Magnetization steps of spins 1/2 on a polyhedron of 4 triangles, 6 pentagons and 1 hexagon

All 15 sites have spin s = 1/2. H = Σ J Sᵢ·Sⱼ over 24 bonds:
J = 1 on the path 1–2–…–15, 1–3, 1–6, 2–8, 4–9, 5–11, 5–12, 7–13, 7–14, 9–15, 10–15
Bound the lowest energy E(S) of each total spin. With M the total Sᶻ, which M are provably the ground state's in H − hM?

Bounds on E(S) are rounded outwards (lower ones down, upper ones up), and the largest ε is rounded up. Gaps, steps and percentages come from the printed numbers.

The polarized state has E(15/2) = 24×0.25 = 6. A magnon Σ uᵢS⁻ᵢ lowers this by ε if εuᵢ = Σⱼ J sⱼ(uᵢ − uⱼ). Here Σⱼ J sⱼ is 1.5 on {1,2,3,4,6,8,10…15} and 2 on {5,7,9}, which leads to ε(ε − 5/2)(ε³ − (9/2)ε² + 5ε − 5/4)(ε⁵ − (17/2)ε⁴ + (55/2)ε³ − (335/8)ε² + (473/16)ε − 243/32)² = 0. The largest ε is the top root of ε³ − (9/2)ε² + 5ε − 5/4, just under 2.9476. Magnons are bosons whose hard cores and SᶻSᶻ repulsion (J > 0) only raise the energy, so E(15/2 − k) ≥ 6 − 2.9476k, and ε is the saturation field.

For S = 7/2, split H − 2.5M into solvable pieces, whose minima add up to a lower bound. S(A) sums the spins on the sites A, and a ⊗ b → c gives the sizes of two spins and of their sum. M′ is a piece's own M:
  S₁·S₆ − M′ is least at 1/2 ⊗ 1/2 → 0: −0.75 − 1×0 = −0.75; likewise S₂·S₈ and S₃·S₄
  0.25 S₄·S₅ − 0.25M′ is least at 1/2 ⊗ 1/2 → 0: 0.25×(−0.75) − 0.25×0 = −0.1875; likewise S₄·S₉, S₅·S₆, S₆·S₇, S₇·S₈ and S₈·S₉
  S₁₀·S₁₁ − M′ is least at 1/2 ⊗ 1/2 → 0: −0.75 − 1×0 = −0.75; likewise S₁₂·S₁₃ and S₁₄·S₁₅
  0.75 S₅·S(4,6) − 0.5M′ is least at 1/2 ⊗ 1 → 1/2: 0.75×(−1) − 0.5×(1/2) = −1; likewise S₇·S(6,8) and S₉·S(4,8)
  0.5 S(1,2,3)² − 1.5M′ is least at spin 1/2: 0.5×0.75 − 1.5×(1/2) = −0.375
  0.5 S(5,11,12)² − 1.5M′ is least at spin 1/2: 0.5×0.75 − 1.5×(1/2) = −0.375; likewise S(7,13,14)² and S(9,10,15)²
Bonds in several pieces get their full J: 0.75 + 0.25 = 1 on 4–5 (and bonds equivalent by symmetry). The pieces' fields total 1.5 + 1 = 2.5 on 1, 2, 3, 10…15; 1 + 2×0.5 + 2×0.25 = 2.5 on 4, 6, 8; 1.5 + 0.5 + 2×0.25 = 2.5 on 5, 7, 9. Subtract the squares' s(s+1) terms, 4.5. The sum is −3×0.75 − 6×0.1875 − 3×0.75 − 3×1 − 0.375 − 3×0.375 − 4.5 = −14.625, so at M = S, E(S) ≥ −14.625 + 2.5S.

A moment bound minimizes ⟨H⟩ requiring only ⟨O†O⟩ ≥ 0 for spin polynomials O of a given degree (at degree 3, scalars and vectors on connected sites), and that S² acts as S(S+1) in the moments used. From degree 2 it also uses two facts about a sector's lowest state: ⟨[H, Sᵢ·Sⱼ×Sₖ]⟩ = 0, and ⟨[O, [H, O]]⟩ ≥ 0 for O = Σ c Sᵢ·Sⱼ. At S = 7/2 the sizes are 22 (<0.1 s), 736 (1 s) and 2137 (6 s) moments. Certified bounds on E(S), with the pieces retuned for each S:
S | multiplets | magnons ≥ | pieces ≥ | degree 1 ≥ | degree 2 ≥ | degree 3 ≥ | trial ≤
13/2 | 14 | 3.052 | 2.666 | −3.430 | 3.030 | 3.052 | 3.053
11/2 | 90 | 0.104 | −0.667 | −5.676 | 0.187 | 0.337 | 0.368
9/2 | 350 | −2.843 | −3.375 | −7.576 | −2.247 | −2.010 | −1.817
7/2 | 910 | −5.791 | −5.875 | −9.131 | −4.246 | −4.056 | −3.809
5/2 | 1638 | −8.738 | −8.000 | −10.340 | −5.743 | −5.581 | −5.252
3/2 | 2002 | −11.686 | −9.000 | −11.185 | −6.721 | −6.553 | −6.328
1/2 | 1430 | −14.634 | −9.000 | −11.627 | −7.226 | −7.046 | −6.909

Relative to the spectrum's width, about 6 + 6.909 = 12.909, the worst gaps to the trial energies are 60% for magnons (at S = 1/2), 21% for pieces (at S = 5/2), 50% for degree 1 (at S = 13/2), 3.8% for degree 2 (at S = 5/2) and 2.5% for degree 3 (at S = 5/2).

M = S is lowest wherever its trial energy − hS is below the lower bound − hS′ of every other spin S′. That proves these steps below saturation:
  M = 1/2 between h = 0 and −6.553 + 6.909 = 0.356
  M = 3/2 between h = −6.328 + 7.046 = 0.718 and −5.581 + 6.328 = 0.747
  M = 7/2 between h = −3.809 + 5.581 = 1.772 and −2.01 + 3.809 = 1.799
  M = 11/2 between h = 0.368 + 2.01 = 2.378 and 3.052 − 0.368 = 2.684
  M = 13/2 between h = 3.053 − 0.337 = 2.716 and 6 − 3.053 = 2.947
The widest of these, at 1/15 of the full M, spans 12% of the saturation field. The table leaves M = 5/2 and 9/2 undecided.